Testing the correlations of five spins 1

Let Cᵢⱼ = ⟨Sᵢ·Sⱼ⟩, with ħ = 1. Does any state have these values?
  (a) C₁₂ = −0.5, C₁₃ = −0.6, C₁₄ = −1.2, C₁₅ = −0.5, C₂₃ = −0.4, C₂₄ = −0.5, C₂₅ = 0.4, C₃₄ = −0.9, C₃₅ = −0.3, C₄₅ = −0.6
  (b) C₁₂ = 0, C₁₃ = −1.4, C₁₄ = 0, C₁₅ = −0.6, C₂₃ = 0, C₂₄ = −0.6, C₂₅ = −0.6, C₃₄ = 0, C₃₅ = 0, C₄₅ = −0.8
  (c) C₁₂ = −0.1, C₁₃ = −0.8, C₁₄ = −0.2, C₁₅ = −0.6, C₂₃ = −0.5, C₂₄ = −1.4, C₂₅ = −0.6, C₃₄ = 0, C₃₅ = −0.9, C₄₅ = 0

(a) Each lies in a pair's range, [−2, 1]. The total spin S of a group fixes Σ Sᵢ·Sⱼ over its pairs at [S(S+1) − Σ s(s+1)]/2, and two groups with largest spins a ≥ b have a scalar product of at least −b(a + 1). So sums of C have floors, which the tables test on each group of sites.

For three sites, the sum over all pairs is at least (0 − 3·2)/2, at S = 0. The sum from each site in turn to the rest, such as C₁₂ + C₁₃, is at least (−1)·3.
sites | all pairs ≥ −3 | each site with the rest ≥ −3
1 2 3 | −1.5 | −1.1, −0.9, −1
1 2 4 | −2.2 | −1.7, −1, −1.7
1 2 5 | −0.6 | −1, −0.1, −0.1
1 3 4 | −2.7 | −1.8, −1.5, −2.1
1 3 5 | −1.4 | −1.1, −0.9, −0.8
1 4 5 | −2.3 | −1.7, −1.8, −1.1
2 3 4 | −1.8 | −0.9, −1.3, −1.4
2 3 5 | −0.3 | 0, −0.7, 0.1
2 4 5 | −0.7 | −0.1, −1.1, −0.2
3 4 5 | −1.8 | −1.2, −1.5, −0.9

For four sites, the sum over all pairs is at least (0 − 4·2)/2, at S = 0. The sum from each site in turn to the rest, such as C₁₂ + C₁₃ + C₁₄, is at least (−1)·4. The three ways of splitting them into two pairs give sums such as C₁₃ + C₁₄ + C₂₃ + C₂₄, of at least (−2)·3.
sites | all pairs ≥ −4 | each site with the rest ≥ −4 | two against two ≥ −6
1 2 3 4 | −4.1 | −2.3, −1.4, −1.9, −2.6 | −2.7, −3, −2.5
1 2 3 5 | −1.9 | −1.6, −0.5, −1.3, −0.4 | −1.1, −1.7, −1
1 2 4 5 | −2.9 | −2.2, −0.6, −2.3, −0.7 | −1.8, −2.1, −1.9
1 3 4 5 | −4.1 | −2.3, −1.8, −2.7, −1.4 | −2.9, −2.6, −2.7
2 3 4 5 | −2.3 | −0.5, −1.6, −2, −0.5 | −1.3, −1.5, −1.8

So no state has them: C₁₂ + C₁₃ + C₁₄ + C₂₃ + C₂₄ + C₃₄ = −0.5 − 0.6 − 1.2 − 0.4 − 0.5 − 0.9 = −4.1 is 2.5% beyond its floor, and is one of two sums in this table that fail.

(b) Each lies in a pair's range, [−2, 1].

sites | all pairs ≥ −3 | each site with the rest ≥ −3
1 2 3 | −1.4 | −1.4, 0, −1.4
1 2 4 | −0.6 | 0, −0.6, −0.6
1 2 5 | −1.2 | −0.6, −0.6, −1.2
1 3 4 | −1.4 | −1.4, −1.4, 0
1 3 5 | −2 | −2, −1.4, −0.6
1 4 5 | −1.4 | −0.6, −0.8, −1.4
2 3 4 | −0.6 | −0.6, 0, −0.6
2 3 5 | −0.6 | −0.6, 0, −0.6
2 4 5 | −2 | −1.2, −1.4, −1.4
3 4 5 | −0.8 | 0, −0.8, −0.8

sites | all pairs ≥ −4 | each site with the rest ≥ −4 | two against two ≥ −6
1 2 3 4 | −2 | −1.4, −0.6, −1.4, −0.6 | −2, 0, −2
1 2 3 5 | −2.6 | −2, −0.6, −1.4, −1.2 | −2.6, −0.6, −2
1 2 4 5 | −2.6 | −0.6, −1.2, −1.4, −2 | −1.8, −2, −1.4
1 3 4 5 | −2.8 | −2, −1.4, −0.8, −1.4 | −0.6, −2.8, −2.2
2 3 4 5 | −2 | −1.2, 0, −1.4, −1.4 | −1.2, −1.4, −1.4

For five sites, the sum over all pairs is at least (0 − 5·2)/2, at S = 0. The sum from each site in turn to the rest, such as C₁₂ + C₁₃ + C₁₄ + C₁₅, is at least (−1)·5.
sites | all pairs ≥ −5 | each site with the rest ≥ −5
1 2 3 4 5 | −4 | −2, −1.2, −1.4, −1.4, −2

All pass, which alone proves nothing. They belong to the mixture of 40% (1,3)(4,5)↑₂, 30% (1,5)(2,4)↑₃ and 30% (1,3)(2,5)↑₄, where (i,j) is a singlet and an arrow a fully polarized spin.

(c) Each lies in a pair's range, [−2, 1].

sites | all pairs ≥ −3 | each site with the rest ≥ −3
1 2 3 | −1.4 | −0.9, −0.6, −1.3
1 2 4 | −1.7 | −0.3, −1.5, −1.6
1 2 5 | −1.3 | −0.7, −0.7, −1.2
1 3 4 | −1 | −1, −0.8, −0.2
1 3 5 | −2.3 | −1.4, −1.7, −1.5
1 4 5 | −0.8 | −0.8, −0.2, −0.6
2 3 4 | −1.9 | −1.9, −0.5, −1.4
2 3 5 | −2 | −1.1, −1.4, −1.5
2 4 5 | −2 | −2, −1.4, −0.6
3 4 5 | −0.9 | −0.9, 0, −0.9

sites | all pairs ≥ −4 | each site with the rest ≥ −4 | two against two ≥ −6
1 2 3 4 | −3 | −1.1, −2, −1.3, −1.6 | −2.9, −0.8, −2.3
1 2 3 5 | −3.5 | −1.5, −1.2, −2.2, −2.1 | −2.5, −2.1, −2.4
1 2 4 5 | −2.9 | −0.9, −2.1, −1.6, −1.2 | −2.8, −2.1, −0.9
1 3 4 5 | −2.5 | −1.6, −1.7, −0.2, −1.5 | −1.7, −1.4, −1.9
2 3 4 5 | −3.4 | −2.5, −1.4, −1.4, −1.5 | −2.9, −1.1, −2.8

sites | all pairs ≥ −5 | each site with the rest ≥ −5
1 2 3 4 5 | −5.1 | −1.7, −2.6, −2.2, −1.6, −2.1

So no state has them: C₁₂ + C₁₃ + C₁₄ + C₁₅ + C₂₃ + C₂₄ + C₂₅ + C₃₄ + C₃₅ + C₄₅ = −0.1 − 0.8 − 0.2 − 0.6 − 0.5 − 1.4 − 0.6 − 0.9 = −5.1 is 2.0% beyond its floor.